The spin of six strongly repelling electrons on a seven-site cluster with 11 bonds

The seven sites have one orbital each, and the 11 bonds are 1–2–3–4–5–6, 1–5, 1–6, 3–5, 3–6, 3–7 and 5–7. The Hamiltonian is H = −t Σ hᵢⱼ + U Σ nᵢ↑nᵢ↓, where hᵢⱼ = Σσ (c†ᵢσ cⱼσ + h.c.) hops along a bond. Here t = 1, so energies are in units of t.

This finite Hubbard model holds six electrons, and E(S) is its lowest energy with total spin S. Which spin does the ground state have at large U, and from which U on can that be proved?

Each U that suffices for the proof is rounded up, as are bounds marked ≤. Ratios come from the printed numbers.

The one-electron levels are −3.47290, −0.92125, −0.28279, 0, 0.51584, 1.87220 and 2.28890. The fully polarized state fills the lowest six, for an energy of −2.2889 at any U. There is one hole, and the product of the matrix elements −t is negative around the loop through sites 1, 5 and 6, so Nagaoka's sign condition fails. Let T be the hopping, P project on states with no doubly occupied site, and Q = 1 − P. At U = ∞ only PTP is left.

S | multiplets in P | in Q | lowest of T | lowest of PTP
0 | 35 | 455 | −9.3539 | −3.00401
1 | 63 | 525 | −9.0711 | −2.97966
2 | 35 | 105 | −7.6340 | −2.91063
3 | 7 | 0 | −2.2889 | −2.28890

The singlet wins at U = ∞, and since that state feels no repulsion, its energy E* ≈ −3.00401 is an upper bound at every U. For another spin, let γ be the height of PTP above E*, and κ the depth of T below E*, so that Q(H − E*)Q ≥ U − κ. With B = QTP, the Schur complement shows that this spin lies above E* once U > κ + ‖B(PTP − E*)⁻¹B†‖, and more crudely once U > κ + ‖B‖²/γ. For S = 1 the crude value is about 6.0671 + 22.14/0.02435. Keeping all of QHQ gives the exact U at which the spin passes E*. Each value is rounded up and verified (0.1 s in all), and covers every larger U. S = 3 has no states in Q, and stays above E*.

S | κ | γ | ‖B‖² | U that suffices: crude | with the resolvent | with all of QHQ
1 | 6.0671 | 0.02435 | 22.14 | 916 | 761 | 753
2 | 4.6300 | 0.09338 | 16.62 | 183 | 174 | 169

So the ground state is a singlet for every U ≥ 753. The crude test asks for 1.22 times that, and the resolvent for 1.01 times. The singlet's own energy is lower at finite U, and an upper bound found at one U holds for all smaller U. Using it in place of E* extends the proof a step at a time.

from U | E(0) ≤ | first other spin to reach it | proved down to U
753 | −3.0290 | 1 | 372
372 | −3.0545 | 1 | 246
246 | −3.0803 | 1 | 183
183 | −3.1065 | 1 | 145
145 | −3.1333 | 1 | 120
120 | −3.1600 | 1 | 102
102 | −3.1873 | 1 | 88.5
88.5 | −3.2150 | 1 | 78.1

Together these prove S = 0 for all U ≥ 78.1, where we stop. Uncertified values of E(S) − E*, for the spins that depend on U, are:

U | S = 0 | S = 1 | S = 2
10 | −1.656 | −1.670 | −1.316
20 | −0.895 | −0.882 | −0.661
50 | −0.371 | −0.343 | −0.218
100 | −0.187 | −0.159 | −0.063
200 | −0.094 | −0.067 | 0.015
500 | −0.038 | −0.012 | 0.062
1000 | −0.019 | 0.006 | 0.078

Other electron numbers N < 7 go the same way.

N | E* | other S | κ | γ | ‖B‖² | U with the resolvent | with all of QHQ
2 | −5.5410 (S = 0) | 1 | −1.1469 | 1.1469 | 0.00 | 0 | 0
3 | −5.7941 (S = 1/2) | 3/2 | −1.1172 | 1.1172 | 0.00 | 0 | 0
4 | −5.5864 (S = 0) | 1 | 2.5634 | 0.1458 | 16.70 | 82.7 | 76.7
4 | the same | 2 | −0.9095 | 0.9095 | 0.00 | 0 | 0
5 | −4.6704 (S = 3/2) | 1/2 | 4.4007 | 0.0731 | 21.48 | 218 | 211
5 | the same | 5/2 | −0.5093 | 0.5093 | 0.00 | 0 | 0